Anticommutation bounds for Ising bonds with mixed axes on an 11-site fragment of the face-centred cubic lattice

With Pauli matrices X, Y, Z on 11 sites, H is the sum of
−XᵢXⱼ on i–j = 2–7, 4–10, 7–8, 9–10
−ZᵢZⱼ on i–j = 1–7, 3–7, 3–8, 3–9, 3–10, 5–10, 6–7, 10–11
−3YᵢYⱼ on i–j = 1–2, 1–6, 2–3, 2–6, 2–9, 3–4, 4–5, 4–8, 4–11, 5–11, 7–9, 8–10
Bound its lowest eigenvalue E₀.

Bounds, including those on the stars' eigenvalues, are rounded outwards (lower ones down, upper ones up). Percentages come from the printed bounds.

The 24 terms alone give E₀ ≥ −12×1 − 12×3 = −48. If strings P anticommute in pairs, (Σ cP)² = Σ c². Split H into such groups, and add up their minima:
  −X₂X₇ − Z₁Z₇ − 3Y₁Y₂ ≥ −√11
  −X₄X₁₀ − Z₃Z₁₀ − 3Y₃Y₄ ≥ −√11
  −X₇X₈ − Z₃Z₈ − 3Y₄Y₈ ≥ −√11
  −X₉X₁₀ − Z₅Z₁₀ − 3Y₈Y₁₀ ≥ −√11
  −Z₃Z₇ − 3Y₂Y₃ ≥ −√10
  −Z₃Z₉ − 3Y₇Y₉ ≥ −√10
  −Z₆Z₇ − 3Y₁Y₆ ≥ −√10
  −Z₁₀Z₁₁ − 3Y₄Y₁₁ ≥ −√10
  the 4 terms left, one by one, ≥ −12
So E₀ ≥ −4×√11 − 4×√10 − 4×3 ≥ −37.916.

Halving some terms between two groups does better:
  −0.5X₂X₇ − Z₁Z₇ − 3Y₁Y₂ ≥ −√10.25
  −0.5X₂X₇ − 0.5Z₆Z₇ − 3Y₂Y₆ ≥ −√9.5
  −0.5X₄X₁₀ − 0.5Z₃Z₁₀ − 3Y₃Y₄ ≥ −√9.5
  −0.5X₄X₁₀ − Z₅Z₁₀ − 3Y₄Y₅ ≥ −√10.25
  −0.5X₇X₈ − 0.5Z₃Z₇ − 3Y₇Y₉ ≥ −√9.5
  −0.5X₇X₈ − Z₃Z₈ − 3Y₄Y₈ ≥ −√10.25
  −0.5X₉X₁₀ − Z₃Z₉ − 3Y₂Y₉ ≥ −√10.25
  −0.5X₉X₁₀ − 0.5Z₃Z₁₀ − 3Y₈Y₁₀ ≥ −√9.5
  −0.5Z₃Z₇ − 3Y₂Y₃ ≥ −√9.25
  −0.5Z₆Z₇ − 3Y₁Y₆ ≥ −√9.25
  −0.5Z₁₀Z₁₁ − 3Y₄Y₁₁ ≥ −√9.25
  −0.5Z₁₀Z₁₁ − 3Y₅Y₁₁ ≥ −√9.25
So E₀ ≥ −4×√10.25 − 4×√9.5 − 4×√9.25 ≥ −37.301.

Or split H into stars, each with half of each of one site's bonds. Their lowest eigenvalues are at least −3.042 for {1,5,6,11}, −6.021 for {2,4}, −3.606 for {3}, −2.346 for {7,10} and −3.083 for {8,9}, so E₀ ≥ −38.674.

From above, take a stabilizer state with Y₁Y₂ = Y₁Y₆ = Y₂Y₃ = Y₂Y₉ = Y₃Y₄ = Y₄Y₅ = Y₄Y₈ = Y₄Y₁₁ = Y₇Y₉ = Y₈Y₁₀ = +1. Then Y₂Y₆ = Y₁Y₂·Y₁Y₆ = +1 and Y₅Y₁₁ = Y₄Y₅·Y₄Y₁₁ = +1. The other 12 terms average 0, as each anticommutes with one of these (X₂X₇ with Y₁Y₂, X₄X₁₀ with Y₃Y₄, X₇X₈ with Y₄Y₈, X₉X₁₀ with Y₂Y₉, Z₁Z₇ with Y₁Y₂, Z₃Z₇ with Y₂Y₃, Z₃Z₈ with Y₂Y₃, Z₃Z₉ with Y₂Y₃, …). So E₀ ≤ −12×3 = −36.

A Lanczos vector on 2048 states certifies E₀ ≤ −36.58662. Relative to that upper bound, the groups are 2.0% off, the stars 5.7% and the stabilizer state 1.6%. A moment bound minimizes ⟨H⟩ requiring only ⟨O†O⟩ ≥ 0, for O in the span of 1 and:
  the 33 single Paulis (63 moments after symmetry): no gain over −48
  the 24 terms, knowing only which anticommute (Lovász): E₀ ≥ −37.148, 1.5% off
  the terms, with their true products (89 moments): E₀ ≥ −37.097, 1.4% off
  + all strings on a site or bond (1122 moments, 1 s): E₀ ≥ −36.631, 0.12% off
  + products of touching terms (1408 moments, 3 s): E₀ ≥ −36.5872, 0.0016% off
  + products of any two terms (3103 moments, 27 s): E₀ ≥ −36.5867, <0.001% off

Uncertified means of each type of term:
term | Lovász | last relaxation | a ground state
XX | 0.135 | 0.085 | 0.085
ZZ | 0.215 | 0.104 | 0.104
YY | 0.969 | 0.984 | 0.984